What an optimal T2′ certificate looks like

Example 1: isodiazene, in cc-pVDZ

Isodiazene (H₂N₂, SMILES [NH2+]=[N-], with its heavy atoms numbered from the left). Its nuclei are fixed at these points, in Å:
N1 0 0 −0.445
N2 0 0 0.742
H3 0 −0.876 −1.04
H4 0 0.876 −1.04
We keep 12 electrons in 36 delocalized RHF/cc-pVDZ orbitals, and freeze 4 core electrons. They are named by their main parts. Filled in Hartree–Fock: 1 = σ(N1–N2) + σ(N1–H3) + σ(N1–H4), 2 = σ(N1–N2) − σ(N1–H3) − σ(N1–H4) + sp(N2), 3 = σ(N1–H3) − σ(N1–H4) − py(N2), 4 = σ(N1–N2) − sp(N2), 5 = πx(N1–N2), 6 = py(N2). Empty: 7 = πx*(N1–N2), 8 = σ*(N1–H3) + σ*(N1–H4), 9 = σ*(N1–H3) − σ*(N1–H4), 10 = σ*(N1–N2). Outer (empty, and beyond the valence shells): 11–19 = s, px, py, pz, dxy, dyz, dz², dxz, dx²−y² on N1; 20–28 = s, px, py, pz, dxy, dyz, dz², dxz, dx²−y² on N2; 29–32 = s, px, py, pz on H3; 33–36 = s, px, py, pz on H4.

H is the Hamiltonian in these orbitals, defined by its integrals rounded to doubles, and E₀ is its lowest singlet energy, in this finite basis and not the continuum. Energies are in millihartree, measured from the Hartree–Fock energy, rounded to −109.97435 hartree. Hartree–Fock means the solution that our iterations reach, which need not be the lowest. Bounds are proved, rounding errors included, and other numbers are only computed. The bounds are rounded outwards, and the windows between them come from the printed numbers. A solve can stop short of its optimum, usually by under 0.1 millihartree, so two solves of the same program can differ slightly.

A lower bound L comes from a semidefinite program that writes H − L as a sum of squares, plus terms that vanish at this electron number and spin. The P, Q and G conditions supply the squares O†O in which O is a sum of terms a_p a_q (P), of terms a†_p a†_q (Q), or of terms a†_p a_q and a constant (G). The T2′ condition supplies (C + u)†(C + u) + (C + v)(C + v)†, whose three-body parts cancel. Here C is a sum of cubic terms a†_p a_q a_r, and u and v are sums of single annihilators. We use the doublet part of T2′, in which C has spin ½ and is a sum of terms E_pq a_r, where E_pq = a†_p↑ a_q↑ + a†_p↓ a_q↓. The dual program minimizes the energy over one- and two-electron density matrices that give the vanishing terms a zero mean and no allowed square a negative one. No real state need have these relaxed density matrices. A square's mean is a quadratic form in its coefficients, so each condition says that this form's matrix has no negative eigenvalue. To write it, we normal-order the terms with respect to Hartree–Fock, and count distinct products of spin-orbital operators as orthonormal.

An upper bound comes from a trial state, for which we try two or more choices of orbitals and starting point, suggested by a rough solve with T2′, and keep the most promising. Apart from the bound, we compute the state's second-order perturbation correction, from a random sample of its terms if there are too many to sum. After the rough solve, each solve starts near the trial state's density matrices or from an earlier solution, so a relaxed value that hardly affects the lower bound can stay too close to the trial state's.

A selected-CI trial state of about 2 million determinants in localized orbitals gives E₀ ≤ −345.7, and second-order perturbation theory would lower its energy by 3.2. P, Q and G give E₀ ≥ −451.6, so the window between the bounds is 105.9 wide. Adding T2′ gives E₀ ≥ −352.1, a window of 6.4.

Where the energy is. The pair energy of two occupied orbitals is the mean of the terms of H that move an electron from each into the empty orbitals.
pair (a selection) | in the trial state | relaxed, with P, Q and G | relaxed, with T2′ too
1,5 | −17.7 | −24.8 | −18.0
2,2 | −12.8 | −19.3 | −13.1
2,3 | −20.9 | −25.2 | −21.4
2,5 | −21.1 | −28.6 | −21.7
3,3 | −15.5 | −20.4 | −15.8
4,4 | −19.9 | −26.1 | −20.4
4,5 | −20.5 | −23.3 | −21.0
4,6 | −23.7 | −27.2 | −24.4
5,5 | −26.4 | −31.9 | −26.9
5,6 | −17.8 | −19.8 | −18.3
6,6 | −16.8 | −20.3 | −17.3

Where the slack is. The certificate isn't unique, since a conserved quantity such as N̂ times an annihilator can be moved between C and u and v. We move all of those out of C, which makes its coefficients traceless. A block's weight is the sum of its squared coefficients, its rank counts its orthogonal squares that weigh over 1 millihartree, and its slack is the mean of its squares in the trial state. The slacks add up to the window, apart from rounding. A spin multiplet of squares counts once in the rank, and in full in the weight. With T2′, the ranks can depend on how many squares our solver starts with, and need not be what the optimum requires. With P, Q and G alone:
block | rank | weight | slack
singlet P | 467 | 65000 | 17.48
triplet P | 383 | 120000 | 14.31
singlet Q | 11 | 1300 | 4.41
triplet Q | 2 | 200 | 1.48
singlet G | 183 | 66000 | 48.76
triplet G | 110 | 33000 | 19.31
With T2′:
block | rank | weight | slack
singlet P | 202 | 20000 | 0.11
triplet P | 154 | 21000 | 0.02
singlet Q | 1 | 66 | 0.03
triplet Q | 0 | under 1 | 0.00
singlet G | 19 | 4800 | 0.79
triplet G | 9 | 140 | 0.00
T2′ | 44 | 97000 | 5.38

Dressed annihilators. The Hartree–Fock state is annihilated by a_s if s is empty and by a†_s if s is filled. So call a_s the leading term of s, in u if s is empty and in v if it is filled. Let Z be the Gram matrix of the T2′ squares' coefficients, shared equally between the two spins, and let W be its block on the leading terms. Column s of Z W⁻¹ defines a square τ_s with the coefficient 1 on the leading term of s and 0 on the other leading terms. Here W is nearly singular, so in forming the τ_s we don't count the leading term of 7. With no repulsion, W could be f − μ on the empty orbitals and μ − f on the filled ones, for the Fock matrix f and a Fermi level μ. The table compares them, for the valence orbitals and one outer orbital of each type. It then gives, in thousandths, the trial state's mean of the leading term's square alone (n_s or 1 − n_s, for one spin), its mean of τ_s, and the mean of τ_s at the relaxed density matrices of P, Q and G, where a negative value is a violation. We start the solver with each W_ss near |f_ss − μ|. We stop it once the bound has settled, so a W_ss that hardly affects the bound can still be well off its optimal value.
orbital (a selection) | f_ss | W_ss | leading term alone | τ_s | τ_s, relaxed
1 | −1369 | 976 | 10.3 | 0.22 | −9.0
2 | −935 | 612 | 17.3 | 0.34 | −12.4
3 | −738 | 445 | 19.0 | 0.39 | −10.8
4 | −573 | 268 | 22.2 | 0.59 | −8.6
5 | −546 | 284 | 39.0 | 0.76 | −20.1
6 | −342 | 64 | 26.8 | 1.37 | 51.8
7 | 250 | 33 | 39.1 | – | –
8 | 420 | 234 | 14.4 | 0.46 | −1.6
9 | 582 | 363 | 19.6 | 0.41 | −6.6
10 | 967 | 675 | 12.6 | 0.20 | −5.2
11 | 1544 | 1314 | 1.2 | 0.05 | −0.4
12 | 966 | 751 | 4.1 | 0.08 | −0.4
15 | 2192 | 1902 | 2.1 | 0.05 | −1.2
29 | 608 | 445 | 1.2 | 0.10 | 0.5
30 | 1699 | 1447 | 0.9 | 0.03 | −0.2

Off the diagonal:
orbitals (a selection) | f_st | W_st
18,27 (empty) | 537 | 501
16,25 (empty) | 510 | 476
20,26 (empty) | 422 | 393
23,26 (empty) | −374 | −353

Double excitations. If the state has the amplitude t on the excitation i↑ j↓ → a↑ b↓, then to first order τ_a needs the term −t E_bj a_i and τ_i the term t E_jb a_a, in order to vanish on it. First-order perturbation theory with the diagonal of f gives t = −(ai|bj)/Δ, where Δ = f_aa + f_bb − f_ii − f_jj. The trial state's counterpart is ⟨a†_a↑ a†_b↓ a_j↓ a_i↑⟩.
i,j → a,b (a selection) | (ai|bj) | Δ | first-order t | trial state | coefficient in τ_a | in τ_i
1,1 → 10,10 | 104 | 4672 | −0.022 | −0.025 | 0.024 | −0.025
2,2 → 8,8 | 84 | 2710 | −0.031 | −0.036 | 0.031 | −0.035
2,3 → 8,9 | −75 | 2675 | 0.028 | 0.031 | −0.027 | 0.029
2,4 → 7,7 | −35 | 2008 | 0.017 | 0.024 | – | 0.030
3,3 → 8,8 | 53 | 2316 | −0.023 | −0.028 | 0.024 | −0.028
3,3 → 9,9 | 119 | 2640 | −0.045 | −0.050 | 0.049 | −0.051
3,6 → 8,8 | 34 | 1920 | −0.018 | −0.028 | 0.028 | −0.023
4,4 → 7,7 | 58 | 1646 | −0.035 | −0.055 | – | −0.075
4,4 → 10,10 | 81 | 3080 | −0.026 | −0.029 | 0.033 | −0.031
5,1 → 7,10 | 78 | 3132 | −0.025 | −0.026 | – | −0.030
5,3 → 7,9 | 56 | 2116 | −0.026 | −0.029 | – | −0.027
5,4 → 7,10 | 69 | 2336 | −0.030 | −0.028 | – | −0.030
5,5 → 7,7 | 134 | 1592 | −0.084 | −0.112 | – | −0.116
5,6 → 7,9 | −35 | 1720 | 0.020 | 0.033 | – | 0.027
6,6 → 7,7 | 23 | 1184 | −0.019 | −0.045 | – | −0.082
6,6 → 8,8 | 27 | 1524 | −0.018 | −0.028 | 0.030 | −0.029
6,6 → 9,9 | 52 | 1848 | −0.028 | −0.037 | 0.042 | −0.039
6,6 → 22,22 | 100 | 2836 | −0.035 | −0.038 | 0.042 | −0.003

Other terms. These are the largest coefficients of E_pq a_r in some of the τ_s. Before each we give the integral (sr|pq), to which its product with a†_s contributes.

τ_3:
p,q,r | (sr|pq) | coefficient
22,22,6 | −106 | 0.07
13,9,9 | 65 | −0.07
19,19,9 | 159 | −0.07
28,28,6 | −127 | 0.07
15,15,9 | 153 | −0.06
25,25,6 | −126 | 0.06
24,24,6 | −128 | 0.06
30,30,6 | 87 | −0.06

τ_6:
p,q,r | (sr|pq) | coefficient
22,22,6 | 498 | −0.23
31,31,2 | −69 | 0.19
35,35,2 | 69 | −0.19
22,20,4 | −53 | 0.18
32,32,3 | 84 | −0.17
36,36,3 | 84 | −0.17
36,36,2 | 73 | −0.17
32,32,2 | −73 | 0.17

τ_8:
p,q,r | (sr|pq) | coefficient
16,9,8 | 42 | 0.09
30,30,8 | 464 | 0.08
34,34,8 | 464 | 0.08
31,31,8 | 487 | 0.08
2,1,8 | −79 | −0.08
35,35,8 | 487 | 0.07
17,10,8 | −39 | −0.07
35,35,6 | 67 | 0.07

τ_10:
p,q,r | (sr|pq) | coefficient
4,4,4 | −65 | −0.07
23,23,4 | −70 | −0.06
20,20,4 | −45 | −0.04
2,4,4 | 58 | 0.04
25,25,4 | −60 | −0.04
22,22,4 | −48 | −0.03
18,18,4 | 99 | 0.03
21,21,4 | −42 | −0.03

How the squares rebuild H. The term a†_s↑ a†_p↓ a_q↓ a_r↑ has the coefficient (sr|pq) in H. The T2′ squares supply it through products of a cubic term with a single operator from u or v, which can carry any of the four indices, and through products of two cubic terms. Up to rounding, the parts in each row add up to the integral.
integral (a selection) | value | single s | single r | single p | single q | two cubic terms | P | Q and G
(1,2|1,2) | 108 | 26 | 6 | 26 | 6 | 21 | 1 | 23
(1,2|5,7) | −86 | −27 | −2 | −23 | 0 | −23 | 0 | −11
(1,2|10,17) | 73 | 31 | 2 | −4 | 20 | 16 | 0 | 8
(1,3|8,9) | 67 | 21 | 9 | 5 | 15 | 12 | 0 | 4
(1,5|1,5) | 93 | 30 | 5 | 30 | 5 | 8 | 1 | 15
(3,6|5,7) | 71 | 13 | 1 | 22 | 0 | 25 | 0 | 10
(3,9|3,9) | 119 | 24 | 19 | 24 | 19 | 10 | 7 | 16
(3,9|13,9) | 65 | 31 | 0 | 12 | −6 | 10 | 4 | 14
(5,7|5,7) | 134 | 34 | 5 | 34 | 5 | 35 | 2 | 19
(6,22|7,21) | −77 | −1 | −30 | 0 | −27 | −7 | −1 | −12
(7,21|7,21) | 99 | 0 | 37 | 0 | 37 | 6 | 10 | 9
(8,9|8,9) | 117 | 6 | 13 | 6 | 13 | 24 | 51 | 4

Example 2: isodiazene with its N1–H4 bond stretched to 1.45 Å, in cc-pVDZ

The definitions and methods carry over from above, with every symbol now referring to this example.

Isodiazene (H₂N₂, SMILES [NH2+]=[N-], with its heavy atoms numbered from the left), with its N1–H4 bond stretched from 1.06 to 1.45 Å. Its nuclei are fixed at these points, in Å:
N1 −0.035 −0.43 0
N2 0.006 0.756 0
H3 −0.931 −0.995 0
H4 1.136 −1.286 0
We keep 12 electrons in 36 localized RHF/cc-pVDZ orbitals, and freeze 4 core electrons. Filled in Hartree–Fock: 1 = σ(N1–N2), 2 = πz(N1–N2), 3 = σ(N1–H3), 4 = σ(N1–H4), 5 = sp(N2), 6 = p(N2). Empty: 7 = σ*(N1–N2), 8 = πz*(N1–N2), 9 = σ*(N1–H3), 10 = σ*(N1–H4). Outer (empty, and beyond the valence shells): 11–19 = s, px, py, pz, dxy, dyz, dz², dxz, dx²−y² on N1; 20–28 = s, px, py, pz, dxy, dyz, dz², dxz, dx²−y² on N2; 29–32 = s, px, py, pz on H3; 33–36 = s, px, py, pz on H4.

Energies are in millihartree, measured from the Hartree–Fock energy, rounded to −109.91566 hartree.

A selected-CI trial state of about 1.9 million determinants in localized orbitals gives E₀ ≤ −376.4, and second-order perturbation theory would lower its energy by 4.4. P, Q and G give E₀ ≥ −491.5, so the window between the bounds is 115.1 wide. Adding T2′ gives E₀ ≥ −384.9, a window of 8.5.

Where the energy is.
pair (a selection) | in the trial state | relaxed, with P, Q and G | relaxed, with T2′ too
1,1: σ(N1–N2), σ(N1–N2) | −16.5 | −27.5 | −17.1
1,2: σ(N1–N2), πz(N1–N2) | −28.3 | −36.3 | −28.9
1,6: σ(N1–N2), p(N2) | −19.1 | −25.0 | −19.6
2,2: πz(N1–N2), πz(N1–N2) | −27.2 | −32.2 | −27.8
2,3: πz(N1–N2), σ(N1–H3) | −18.3 | −24.5 | −18.9
2,6: πz(N1–N2), p(N2) | −26.7 | −31.5 | −27.4
3,3: σ(N1–H3), σ(N1–H3) | −24.7 | −35.4 | −25.4
4,4: σ(N1–H4), σ(N1–H4) | −31.4 | −39.0 | −31.8
5,5: sp(N2), sp(N2) | −23.0 | −33.0 | −23.8
5,6: sp(N2), p(N2) | −24.0 | −28.4 | −24.6
6,6: p(N2), p(N2) | −20.7 | −24.3 | −21.1

Where the slack is. With P, Q and G alone:
block | rank | weight | slack
singlet P | 468 | 64000 | 18.78
triplet P | 383 | 120000 | 14.24
singlet Q | 14 | 1300 | 5.51
triplet Q | 1 | 220 | 1.65
singlet G | 185 | 64000 | 54.09
triplet G | 111 | 31000 | 20.71
With T2′:
block | rank | weight | slack
singlet P | 204 | 19000 | 0.16
triplet P | 146 | 19000 | 0.03
singlet Q | 1 | 73 | 0.04
triplet Q | 0 | under 1 | 0.00
singlet G | 21 | 5100 | 1.08
triplet G | 6 | 66 | 0.00
T2′ | 44 | 95000 | 7.16

Dressed annihilators.
orbital (a selection) | f_ss | W_ss | leading term alone | τ_s | τ_s, relaxed
1 σ(N1–N2) | −1211 | 791 | 15.0 | 0.40 | −10.7
2 πz(N1–N2) | −553 | 254 | 48.2 | 1.08 | −21.6
3 σ(N1–H3) | −939 | 579 | 17.6 | 0.48 | −11.1
4 σ(N1–H4) | −616 | 306 | 39.5 | 0.88 | −7.6
5 sp(N2) | −699 | 332 | 19.3 | 0.73 | −10.1
6 p(N2) | −408 | 93 | 55.4 | 2.43 | 32.2
7 σ*(N1–N2) | 932 | 682 | 13.8 | 0.29 | −6.0
8 πz*(N1–N2) | 231 | 56 | 46.3 | 1.82 | 12.2
9 σ*(N1–H3) | 485 | 319 | 14.5 | 0.52 | −2.2
10 σ*(N1–H4) | 245 | 133 | 72.3 | 2.17 | −24.0
11 outer s(N1) | 1563 | 1359 | 1.6 | 0.07 | −0.5
12 outer px(N1) | 1308 | 1123 | 2.0 | 0.08 | −0.3
15 outer dxy(N1) | 2734 | 2427 | 2.1 | 0.06 | −1.0
29 outer s(H3) | 599 | 470 | 1.1 | 0.11 | 0.3
30 outer px(H3) | 2253 | 1958 | 0.5 | 0.03 | −0.1

Off the diagonal:
orbitals (a selection) | f_st | W_st
1,5 (occupied) | −219 | 189
1,3 (occupied) | −186 | 158
4,6 (occupied) | −126 | 91
3,4 (occupied) | −92 | 66
16,25 (empty) | 541 | 498
15,24 (empty) | 513 | 473
11,17 (empty) | −406 | −381
15,30 (empty) | −377 | −355

Double excitations.
i,j → a,b (a selection) | (ai|bj) | Δ | first-order t | trial state | coefficient in τ_a | in τ_i
1,1 → 7,7: σ(N1–N2), σ(N1–N2) → σ*(N1–N2), σ*(N1–N2) | 177 | 4286 | −0.041 | −0.046 | 0.046 | −0.045
1,2 → 7,8: σ(N1–N2), πz(N1–N2) → σ*(N1–N2), πz*(N1–N2) | 122 | 2927 | −0.042 | −0.042 | 0.043 | −0.041
1,6 → 7,10: σ(N1–N2), p(N2) → σ*(N1–N2), σ*(N1–H4) | 68 | 2796 | −0.024 | −0.027 | 0.025 | −0.026
2,2 → 8,8: πz(N1–N2), πz(N1–N2) → πz*(N1–N2), πz*(N1–N2) | 144 | 1568 | −0.092 | −0.119 | 0.129 | −0.122
2,2 → 14,14: πz(N1–N2), πz(N1–N2) → outer pz(N1), outer pz(N1) | 79 | 3050 | −0.026 | −0.021 | 0.029 | −0.018
2,3 → 8,9: πz(N1–N2), σ(N1–H3) → πz*(N1–N2), σ*(N1–H3) | 50 | 2208 | −0.023 | −0.022 | 0.026 | −0.024
2,4 → 8,10: πz(N1–N2), σ(N1–H4) → πz*(N1–N2), σ*(N1–H4) | 49 | 1645 | −0.030 | −0.023 | 0.026 | −0.026
2,6 → 8,10: πz(N1–N2), p(N2) → πz*(N1–N2), σ*(N1–H4) | 66 | 1437 | −0.046 | −0.064 | 0.052 | −0.056
3,3 → 9,9: σ(N1–H3), σ(N1–H3) → σ*(N1–H3), σ*(N1–H3) | 153 | 2848 | −0.054 | −0.069 | 0.062 | −0.064
3,4 → 9,9: σ(N1–H3), σ(N1–H4) → σ*(N1–H3), σ*(N1–H3) | −36 | 2525 | 0.014 | 0.022 | −0.024 | 0.019
4,4 → 10,10: σ(N1–H4), σ(N1–H4) → σ*(N1–H4), σ*(N1–H4) | 158 | 1722 | −0.092 | −0.125 | 0.117 | −0.153
4,6 → 10,10: σ(N1–H4), p(N2) → σ*(N1–H4), σ*(N1–H4) | −16 | 1514 | 0.011 | 0.068 | −0.081 | 0.060
5,5 → 8,8: sp(N2), sp(N2) → πz*(N1–N2), πz*(N1–N2) | 90 | 1860 | −0.048 | −0.063 | 0.060 | −0.094
5,5 → 8,25: sp(N2), sp(N2) → πz*(N1–N2), outer dyz(N2) | −60 | 4030 | 0.015 | 0.020 | −0.012 | 0.017
5,5 → 20,20: sp(N2), sp(N2) → outer s(N2), outer s(N2) | 87 | 4344 | −0.020 | −0.024 | 0.025 | −0.017
5,5 → 22,22: sp(N2), sp(N2) → outer py(N2), outer py(N2) | 57 | 3420 | −0.017 | −0.021 | 0.023 | −0.014
5,6 → 8,27: sp(N2), p(N2) → πz*(N1–N2), outer dxz(N2) | −72 | 3434 | 0.021 | 0.022 | −0.025 | 0.024
5,6 → 20,21: sp(N2), p(N2) → outer s(N2), outer px(N2) | 79 | 3634 | −0.022 | −0.021 | 0.025 | −0.014
6,4 → 9,10: p(N2), σ(N1–H4) → σ*(N1–H3), σ*(N1–H4) | −14 | 1754 | 0.008 | 0.020 | −0.020 | 0.020
6,6 → 8,8: p(N2), p(N2) → πz*(N1–N2), πz*(N1–N2) | 23 | 1278 | −0.018 | −0.028 | 0.058 | −0.051
6,6 → 10,10: p(N2), p(N2) → σ*(N1–H4), σ*(N1–H4) | 67 | 1306 | −0.051 | −0.096 | 0.108 | −0.097
6,6 → 21,21: p(N2), p(N2) → outer px(N2), outer px(N2) | 104 | 2924 | −0.036 | −0.033 | 0.041 | −0.008

Other terms.

τ_4, led by σ(N1–H4):
p,q,r | (sr|pq) | coefficient
36,36,4: outer pz(H4), outer pz(H4), σ(N1–H4) | 532 | −0.25
36,36,10: outer pz(H4), outer pz(H4), σ*(N1–H4) | −135 | 0.24
35,35,4: outer py(H4), outer py(H4), σ(N1–H4) | 542 | −0.23
33,33,10: outer s(H4), outer s(H4), σ*(N1–H4) | −94 | 0.23
36,10,36: outer pz(H4), σ*(N1–H4), outer pz(H4) | −63 | 0.22
34,34,4: outer px(H4), outer px(H4), σ(N1–H4) | 546 | −0.21
35,35,10: outer py(H4), outer py(H4), σ*(N1–H4) | −129 | 0.19
36,4,36: outer pz(H4), σ(N1–H4), outer pz(H4) | 64 | −0.16

τ_5, led by sp(N2):
p,q,r | (sr|pq) | coefficient
22,22,5: outer py(N2), outer py(N2), sp(N2) | 511 | −0.16
5,5,5: sp(N2), sp(N2), sp(N2) | 756 | −0.13
7,28,5: σ*(N1–N2), outer dx²−y²(N2), sp(N2) | −62 | 0.12
20,22,5: outer s(N2), outer py(N2), sp(N2) | 102 | −0.12
20,20,5: outer s(N2), outer s(N2), sp(N2) | 556 | −0.11
20,23,8: outer s(N2), outer pz(N2), πz*(N1–N2) | −75 | 0.11
8,25,5: πz*(N1–N2), outer dyz(N2), sp(N2) | −91 | 0.10
20,21,6: outer s(N2), outer px(N2), p(N2) | 77 | −0.10

τ_10, led by σ*(N1–H4):
p,q,r | (sr|pq) | coefficient
34,34,10: outer px(H4), outer px(H4), σ*(N1–H4) | 544 | 0.26
36,36,6: outer pz(H4), outer pz(H4), p(N2) | 100 | 0.23
35,35,10: outer py(H4), outer py(H4), σ*(N1–H4) | 539 | 0.23
4,4,10: σ(N1–H4), σ(N1–H4), σ*(N1–H4) | 541 | 0.22
35,35,6: outer py(H4), outer py(H4), p(N2) | 100 | 0.22
34,33,10: outer px(H4), outer s(H4), σ*(N1–H4) | 15 | 0.21
34,34,6: outer px(H4), outer px(H4), p(N2) | 103 | 0.21
36,36,10: outer pz(H4), outer pz(H4), σ*(N1–H4) | 529 | 0.21

How the squares rebuild H.
integral (a selection) | value | single s | single r | single p | single q | two cubic terms | P | Q and G
(1,2|1,2) | 75 | 21 | 7 | 21 | 7 | 6 | 1 | 12
(1,7|1,7) | 177 | 34 | 36 | 34 | 36 | 9 | 3 | 26
(4,10|4,10) | 158 | 42 | 18 | 42 | 18 | 20 | 6 | 13
(5,6|5,6) | 89 | 31 | 4 | 31 | 4 | 1 | 1 | 16
(5,6|5,24) | 59 | 5 | 2 | 4 | 43 | 1 | 0 | 4
(5,6|28,6) | 69 | 3 | 2 | 43 | 0 | 5 | 0 | 16
(5,8|26,8) | 75 | 26 | 4 | 6 | 5 | 8 | 1 | 26
(6,21|8,23) | −77 | −2 | −29 | 0 | −27 | −6 | −1 | −12
(8,23|8,23) | 96 | 0 | 34 | 0 | 34 | 5 | 12 | 9
(9,30|9,30) | 98 | −1 | 19 | −1 | 19 | −2 | 62 | 1

Example 3: isodiazene with the three bonds at N1 each 24° out of plane, in 6-31G*

The definitions and methods carry over from above, with every symbol now referring to this example.

Isodiazene (H₂N₂, SMILES [NH2+]=[N-], with its heavy atoms numbered from the left), with the three bonds at N1 each 24° out of plane. Its nuclei are fixed at these points, in Å:
N1 0.425 −0.234 0
N2 −0.693 0.166 0
H3 0.935 0.237 0.8
H4 0.935 0.237 −0.8
We keep 12 electrons in 30 localized RHF/6-31G* orbitals, and freeze 4 core electrons. Filled in Hartree–Fock: 1 = σ(N1–N2), 2 = sp(N1) − p(N2), 3 = σ(N1–H3), 4 = σ(N1–H4), 5 = sp(N2), 6 = pz(N2). Empty: 7 = σ*(N1–N2), 8 = π*(N1–N2), 9 = σ*(N1–H3), 10 = σ*(N1–H4). Outer (empty, and beyond the valence shells): 11–19 = s, px, py, pz, dxy, dyz, dz², dxz, dx²−y² on N1; 20–28 = s, px, py, pz, dxy, dyz, dz², dxz, dx²−y² on N2; 29 = s on H3; 30 = s on H4.

Energies are in millihartree, measured from the Hartree–Fock energy, rounded to −109.90479 hartree.

A selected-CI trial state of about 1.6 million determinants in localized orbitals gives E₀ ≤ −328.4, and second-order perturbation theory would lower its energy by 4.4. P, Q and G give E₀ ≥ −443.7, so the window between the bounds is 115.3 wide. Adding T2′ gives E₀ ≥ −336.3, a window of 7.9.

Where the energy is.
pair (a selection) | in the trial state | relaxed, with P, Q and G | relaxed, with T2′ too
1,1: σ(N1–N2), σ(N1–N2) | −16.1 | −27.0 | −16.6
1,2: σ(N1–N2), [sp(N1) − p(N2)] | −22.2 | −27.8 | −22.8
1,6: σ(N1–N2), pz(N2) | −15.4 | −20.3 | −15.9
2,2: [sp(N1) − p(N2)], [sp(N1) − p(N2)] | −25.5 | −32.5 | −26.0
2,3: [sp(N1) − p(N2)], σ(N1–H3) | −19.3 | −23.9 | −19.9
3,3: σ(N1–H3), σ(N1–H3) | −23.8 | −32.2 | −24.3
5,6: sp(N2), pz(N2) | −25.2 | −27.7 | −25.9
6,6: pz(N2), pz(N2) | −19.3 | −21.1 | −19.8

Where the slack is. With P, Q and G alone:
block | rank | weight | slack
singlet P | 307 | 41000 | 19.13
triplet P | 237 | 72000 | 13.60
singlet Q | 15 | 1300 | 5.57
triplet Q | 1 | 160 | 1.29
singlet G | 150 | 51000 | 54.24
triplet G | 89 | 24000 | 21.41
With T2′:
block | rank | weight | slack
singlet P | 115 | 9000 | 0.12
triplet P | 64 | 5200 | 0.02
singlet Q | 1 | 83 | 0.04
triplet Q | 0 | under 1 | 0.00
singlet G | 17 | 4300 | 1.09
triplet G | 7 | 160 | 0.00
T2′ | 33 | 73000 | 6.52

Dressed annihilators. Here W is nearly singular, so in forming the τ_s we don't count the leading term of 8.
orbital (a selection) | f_ss | W_ss | leading term alone | τ_s | τ_s, relaxed
1 σ(N1–N2) | −1224 | 803 | 13.8 | 0.39 | −11.2
2 sp(N1) − p(N2) | −616 | 296 | 33.8 | 0.96 | −22.1
3 σ(N1–H3) | −803 | 485 | 20.1 | 0.80 | −2.2
4 σ(N1–H4) | −803 | 485 | 20.1 | 0.80 | −2.2
5 sp(N2) | −690 | 320 | 19.9 | 0.71 | −9.1
6 pz(N2) | −405 | 59 | 31.2 | 5.51 | 140.0
7 σ*(N1–N2) | 902 | 658 | 13.7 | 0.26 | −6.2
8 π*(N1–N2) | 241 | 61 | 45.1 | – | –
9 σ*(N1–H3) | 499 | 336 | 16.9 | 0.47 | −3.6
10 σ*(N1–H4) | 499 | 336 | 16.9 | 0.47 | −3.6
11 outer s(N1) | 1622 | 1414 | 1.5 | 0.06 | −0.3
12 outer px(N1) | 936 | 790 | 1.7 | 0.09 | −0.2
15 outer dxy(N1) | 2376 | 2100 | 1.9 | 0.06 | −1.1
29 outer s(H3) | 970 | 818 | 1.1 | 0.08 | 0.3

Off the diagonal:
orbitals (a selection) | f_st | W_st
1,5 (occupied) | −206 | 182
1,3 (occupied) | −163 | 142
3,4 (occupied) | −140 | 123
4,6 (occupied) | 103 | −85
18,27 (empty) | 408 | 377
19,24 (empty) | 383 | 360
9,29 (empty) | 379 | 303
15,28 (empty) | 373 | 349

Double excitations.
i,j → a,b (a selection) | (ai|bj) | Δ | first-order t | trial state | coefficient in τ_a | in τ_i
1,1 → 7,7: σ(N1–N2), σ(N1–N2) → σ*(N1–N2), σ*(N1–N2) | 170 | 4252 | −0.040 | −0.046 | 0.045 | −0.044
1,2 → 7,8: σ(N1–N2), [sp(N1) − p(N2)] → σ*(N1–N2), π*(N1–N2) | −94 | 2983 | 0.032 | 0.036 | −0.035 | 0.033
2,2 → 8,8: [sp(N1) − p(N2)], [sp(N1) − p(N2)] → π*(N1–N2), π*(N1–N2) | 111 | 1714 | −0.065 | −0.091 | – | −0.096
2,2 → 13,13: [sp(N1) − p(N2)], [sp(N1) − p(N2)] → outer py(N1), outer py(N1) | 72 | 3192 | −0.023 | −0.023 | 0.031 | −0.017
2,6 → 8,9: [sp(N1) − p(N2)], pz(N2) → π*(N1–N2), σ*(N1–H3) | −24 | 1761 | 0.014 | 0.020 | – | 0.016
3,3 → 9,9: σ(N1–H3), σ(N1–H3) → σ*(N1–H3), σ*(N1–H3) | 168 | 2604 | −0.065 | −0.084 | 0.079 | −0.073
3,3 → 29,29: σ(N1–H3), σ(N1–H3) → outer s(H3), outer s(H3) | 66 | 3546 | −0.019 | −0.020 | 0.019 | −0.012
3,4 → 9,10: σ(N1–H3), σ(N1–H4) → σ*(N1–H3), σ*(N1–H4) | 60 | 2604 | −0.023 | −0.021 | 0.023 | −0.018
5,5 → 7,7: sp(N2), sp(N2) → σ*(N1–N2), σ*(N1–N2) | 47 | 3184 | −0.015 | −0.021 | 0.022 | −0.026
5,5 → 8,8: sp(N2), sp(N2) → π*(N1–N2), π*(N1–N2) | 95 | 1862 | −0.051 | −0.072 | – | −0.108
5,5 → 20,20: sp(N2), sp(N2) → outer s(N2), outer s(N2) | 84 | 4130 | −0.020 | −0.025 | 0.026 | −0.017
5,5 → 21,21: sp(N2), sp(N2) → outer px(N2), outer px(N2) | 55 | 3364 | −0.016 | −0.020 | 0.022 | −0.013
5,6 → 8,25: sp(N2), pz(N2) → π*(N1–N2), outer dyz(N2) | −70 | 3438 | 0.020 | 0.025 | – | 0.025
5,6 → 20,23: sp(N2), pz(N2) → outer s(N2), outer pz(N2) | 84 | 3467 | −0.024 | −0.026 | 0.028 | −0.015
6,6 → 8,8: pz(N2), pz(N2) → π*(N1–N2), π*(N1–N2) | 28 | 1292 | −0.022 | −0.087 | – | −0.202
6,6 → 23,23: pz(N2), pz(N2) → outer pz(N2), outer pz(N2) | 119 | 2804 | −0.042 | −0.047 | 0.051 | 0.020
6,6 → 26,26: pz(N2), pz(N2) → outer dz²(N2), outer dz²(N2) | 115 | 5282 | −0.022 | −0.024 | 0.026 | 0.003

Other terms.

τ_1, led by σ(N1–N2):
p,q,r | (sr|pq) | coefficient
7,7,1: σ*(N1–N2), σ*(N1–N2), σ(N1–N2) | 782 | −0.06
7,24,1: σ*(N1–N2), outer dxy(N2), σ(N1–N2) | 92 | −0.06
1,1,1: σ(N1–N2), σ(N1–N2), σ(N1–N2) | 889 | −0.05
25,25,7: outer dyz(N2), outer dyz(N2), σ*(N1–N2) | −104 | 0.05
7,19,1: σ*(N1–N2), outer dx²−y²(N1), σ(N1–N2) | 83 | −0.05
23,23,7: outer pz(N2), outer pz(N2), σ*(N1–N2) | −92 | 0.05
26,26,7: outer dz²(N2), outer dz²(N2), σ*(N1–N2) | −100 | 0.05
16,16,7: outer dyz(N1), outer dyz(N1), σ*(N1–N2) | 108 | −0.05

τ_2, led by sp(N1) − p(N2):
p,q,r | (sr|pq) | coefficient
5,5,8: sp(N2), sp(N2), π*(N1–N2) | 119 | −0.15
25,25,8: outer dyz(N2), outer dyz(N2), π*(N1–N2) | 104 | −0.15
6,6,8: pz(N2), pz(N2), π*(N1–N2) | 96 | −0.14
23,23,8: outer pz(N2), outer pz(N2), π*(N1–N2) | 80 | −0.14
26,26,8: outer dz²(N2), outer dz²(N2), π*(N1–N2) | 97 | −0.13
16,16,8: outer dyz(N1), outer dyz(N1), π*(N1–N2) | −100 | 0.13
13,13,8: outer py(N1), outer py(N1), π*(N1–N2) | −83 | 0.13
20,20,8: outer s(N2), outer s(N2), π*(N1–N2) | 76 | −0.13

τ_6, led by pz(N2):
p,q,r | (sr|pq) | coefficient
30,30,4: outer s(H4), outer s(H4), σ(N1–H4) | 21 | −0.51
29,29,3: outer s(H3), outer s(H3), σ(N1–H3) | −21 | 0.51
23,23,6: outer pz(N2), outer pz(N2), pz(N2) | 546 | −0.47
26,26,6: outer dz²(N2), outer dz²(N2), pz(N2) | 649 | −0.41
23,20,5: outer pz(N2), outer s(N2), sp(N2) | 80 | −0.34
27,27,6: outer dxz(N2), outer dxz(N2), pz(N2) | 636 | −0.32
20,23,5: outer s(N2), outer pz(N2), sp(N2) | 80 | −0.30
26,25,8: outer dz²(N2), outer dyz(N2), π*(N1–N2) | −11 | 0.29

τ_7, led by σ*(N1–N2):
p,q,r | (sr|pq) | coefficient
5,5,5: sp(N2), sp(N2), sp(N2) | 61 | 0.09
21,21,5: outer px(N2), outer px(N2), sp(N2) | 40 | 0.05
7,1,1: σ*(N1–N2), σ(N1–N2), σ(N1–N2) | 170 | 0.05
6,6,1: pz(N2), pz(N2), σ(N1–N2) | −111 | −0.04
5,5,1: sp(N2), sp(N2), σ(N1–N2) | −114 | −0.04
20,20,5: outer s(N2), outer s(N2), sp(N2) | 12 | 0.04
8,2,1: π*(N1–N2), [sp(N1) − p(N2)], σ(N1–N2) | −94 | −0.04
27,27,1: outer dxz(N2), outer dxz(N2), σ(N1–N2) | −94 | −0.03

How the squares rebuild H.
integral (a selection) | value | single s | single r | single p | single q | two cubic terms | P | Q and G
(1,7|1,7) | 170 | 33 | 34 | 33 | 34 | 5 | 3 | 26
(3,9|3,9) | 168 | 35 | 31 | 35 | 31 | 3 | 12 | 19
(5,6|5,6) | 100 | 40 | 3 | 40 | 3 | 1 | 1 | 13
(5,6|20,23) | 80 | 32 | 9 | 3 | 8 | 17 | 5 | 7
(5,6|26,6) | 91 | −1 | 2 | 63 | 1 | 7 | 0 | 19
(6,26|20,23) | 74 | 2 | 50 | 1 | −3 | 9 | 0 | 16
(10,30|10,30) | 96 | 0 | −1 | 0 | −1 | −4 | 100 | 2
(20,23|20,23) | 84 | 8 | 8 | 8 | 8 | 23 | 22 | 9